A ground-state bootstrap for a spin-½ chain with XIZ, ZIX and XX terms

Each site n ∈ ℤ has a spin ½, with Pauli matrices Xₙ, Yₙ, Zₙ, and

H = Σₙ [−XₙZₙ₊₂ − ZₙXₙ₊₂ − 0.5 XₙXₙ₊₁].

Without a trial state, bound ⟨XₙXₙ₊₁⟩ and the energy per site, e, in every translation-invariant ground state.

Bounds are rounded outwards (lower ones down, upper ones up). Widths and percentages come from the printed bounds.

A ground state is stationary and no local operator A can lower its energy, so ⟨[H, A]⟩ = 0 and ⟨A†[H, A]⟩ ≥ 0. Here

[H, Xₙ] = 2i(−Xₙ₋₂Yₙ − YₙXₙ₊₂),
[H, Yₙ] = 2i(−0.5Xₙ₋₁Zₙ − 0.5ZₙXₙ₊₁ + Xₙ₋₂Xₙ − Zₙ₋₂Zₙ + XₙXₙ₊₂ − ZₙZₙ₊₂),
[H, Zₙ] = 2i(0.5Xₙ₋₁Yₙ + 0.5YₙXₙ₊₁ + Zₙ₋₂Yₙ + YₙZₙ₊₂).

A semidefinite program over locally translation-invariant density matrices on four spins gives only ⟨XₙXₙ₊₁⟩ ≥ −1. Each line adds one equation, or the real part of one inequality, rescaled and with its strings translated to the origin. It was picked for its gain and brevity, from up to 12 violated ones tried at that step. Its value at the previous optimum and the program's new bound follow. Any last steps that gained almost nothing are left out.
- A = Y₁: ⟨X₁Z₂ + Z₁X₂ − 4X₁X₃ + 4Z₁Z₃⟩ = 0 (was −4.00), and now ⟨XₙXₙ₊₁⟩ ≥ −0.719.
- A = X₂ + Z₂ − iX₁Y₂: ⟨8X₁X₂ − X₁Z₂ − 5Z₁X₂ − 6X₁X₃ + 10X₁Z₃ + 10Z₁X₃ − 4Z₁Z₃ + 4X₁X₄ − 4X₁Z₄⟩ ≥ 2 (was −16.94), and now ⟨XₙXₙ₊₁⟩ ≥ −0.581.
- A = 2X₁ + 2Z₁ − iY₁X₂: ⟨9X₁X₂ − 6X₁Z₂ − 2Z₁X₂ − 10X₁X₃ + 11X₁Z₃ + 11Z₁X₃ − 8Z₁Z₃ + 4X₁X₄ − 4Z₁X₄⟩ ≥ 2 (was −0.22), and now ⟨XₙXₙ₊₁⟩ ≥ −0.560.

Starting afresh from ⟨XₙXₙ₊₁⟩ ≤ 1:
- A = Y₁: ⟨X₁Z₂ + Z₁X₂ − 4X₁X₃ + 4Z₁Z₃⟩ = 0 (was −4.00), and now ⟨XₙXₙ₊₁⟩ ≤ 0.719.
- A = 2X₂ + iX₁Y₂ + iY₁Z₂: ⟨4X₁X₂ + 2Z₁Z₂ − 10X₁Z₃ − 9Z₁X₃ + 6X₁X₄ + 2Z₁Z₄⟩ ≤ 0 (was 5.48), and now ⟨XₙXₙ₊₁⟩ ≤ 0.678.
- A = X₁Z₂ − Y₁Y₂ + Z₁X₂: ⟨X₁X₂ + 5Z₁Z₂ − 7X₁Z₃ − 7Z₁X₃ + 4X₁X₄ + 4Z₁Z₄⟩ ≤ 0 (was 1.15), and now ⟨XₙXₙ₊₁⟩ ≤ 0.677.
- A = 2X₁ + iY₁X₂ + iY₁Z₂: ⟨4X₁X₂ − X₁Z₂ + 9Z₁X₂ + 4X₁X₃ − 20X₁Z₃ − 20Z₁X₃ + 4Z₁Z₃ + 8X₁X₄ + 8X₁Z₄⟩ ≤ 0 (was 1.57), and now ⟨XₙXₙ₊₁⟩ ≤ 0.672.

Starting afresh from e ≤ 2.032:
- A = Z₁ − 3iY₁X₂: ⟨10X₁X₂ − 6X₁Z₂ − 3X₁X₃ + 28X₁Z₃ + 28Z₁X₃ − 6Z₁X₄⟩ ≥ 3 (was −58.01), and now e ≤ 0.228.
- A = 2X₂ + iX₁Y₂ − 2iZ₁Y₂: ⟨X₁X₂ + 9X₁Z₂ − Z₁X₂ + 4X₁X₃ + 19X₁Z₃ + 19Z₁X₃ + 4Z₁Z₃ − 4X₁X₄ + 8Z₁X₄⟩ ≥ 0 (was −19.85), and now e ≤ 0.133.
- A = Y₂ + 2iZ₁X₂ + iZ₁Z₂: ⟨6X₁X₂ + 5X₁Z₂ − 2Y₁Y₂ − Z₁X₂ − 2Z₁Z₂ − 4X₁X₃ + 12X₁Z₃ + 11Z₁X₃ − 4Z₁Z₃ + 4Z₁X₄ − 2Z₁Z₄⟩ ≥ 0 (was −12.36), and now e ≤ 0.067.

The state may be averaged over complex conjugation and over the Pauli strings that commute with H, which settles many equations. With the remaining ones that fit the window (for single strings A within it), and the inequalities of all A on k adjacent spins, the bounds are as follows. Widths are those of e, relative to the estimate |e| ≈ 1.44426 from the trial state below.

spins | k | equations | ⟨XₙXₙ₊₁⟩ | e | width / |e| | time
3 | 1 | 1 | −0.587 to 0.700 | −2.032 to 0.001 | 141% | 0.07 s
4 | 2 | 1 | −0.539 to 0.661 | −2.032 to −0.184 | 128% | 0.1 s
5 | 3 | 14 | −0.327 to 0.568 | −1.515 to −0.626 | 62% | 0.6 s
6 | 3 | 42 | −0.269 to 0.561 | −1.4989 to −0.644 | 59% | 9 s

A matrix-product state of bond dimension 32 has ⟨XₙXₙ₊₁⟩ = 0.4709 and proves e ≤ −1.44426. On six spins:

conditions | ⟨XₙXₙ₊₁⟩
equations only | −0.603 to 0.603
equations, k = 1 | −0.449 to 0.587
equations, k = 2 | −0.428 to 0.579
equations, k = 3 | −0.269 to 0.561
e ≤ −1.44426 only | 0.066 to 0.594
equations, k = 3, e ≤ −1.44426 | 0.198 to 0.502

The interval from commutators, of width 0.830, is 1.6 times wider than the one from the trial energy, of width 0.528. On six spins positivity alone gives e ≥ −1.5028, and commutators raise that to −1.4989, closing about 7% of its gap to −1.44426. Without a trial state, the best bounds are −0.269 ≤ ⟨XₙXₙ₊₁⟩ ≤ 0.561 and −1.4989 ≤ e ≤ −0.644. They come from the first table's row for six spins. The programs' certificates are not printed.